A Landau-level droplet of 20 bosons at L = 16 with Coulomb repulsion: bounds from pair numbers

20 bosons in the plane are restricted to one Landau level, with orbitals of angular momentum 0, 1, 2, … and total angular momentum L = 16, which leaves 231 states. A pair of relative angular momentum m (even) has the energy V_m = (2m − 1)!!/(2m)!!, which is 1/r in the lowest level, scaled. Bound the least interaction energy E.

After allowing for any numerical error, bounds are rounded outwards (lower ones down, upper ones up).

The energy is Σ V_m n_m, where n_m ≥ 0 is the mean number of pairs with that m, so conditions on the n_m bound it from below. The m of the 190 pairs sum to 20/2 times the part of L that isn't in the centre of mass, so Σ m n_m ≤ 20·16/2 = 160, a mean m ≤ 16/19. The optimum, on the convex hull of V_m, is n₀ = 110 and n₂ = 80, with V₀ = 1 and V₂ = 3/8, so E ≥ 110·1 + 80·(3/8) → 140.00.

The guiding-centre structure factor at wave number √x is a mean square. Averaged over directions, that says S(x) = 10 exp(x/2) + Σ n_m L_m(x) ≥ 0, with Laguerre's L_m. That optimum satisfies this at all 19 points tried, so nothing is gained.

From above, the best single configuration, in the orbitals 0¹² 2⁸ (exponents are occupations), has n₀, n₂, …, n₁₄ ≈ 124.50, 55.00, 10.50, 0, 0, 0, 0, 0 and, from all its unrounded n_m, E ≤ 148.00. Diagonalization gives 110.00, 80.00, 0, 0, 0, 0, 0, 0 and E ≤ 140.01. So the pair bound is already sharp, to within 10⁻⁶ before rounding.

For L = 13 to 18, the best of these methods, rerun at each L, put E in [149.37, 149.38], [146.25, 146.26], [143.12, 143.13], [140.00, 140.01], [136.87, 136.88], [133.75, 133.76]. So it falls strictly on reaching L = 14, 15, 16, 17 and 18, where the lowest state can't be a centre-of-mass excitation.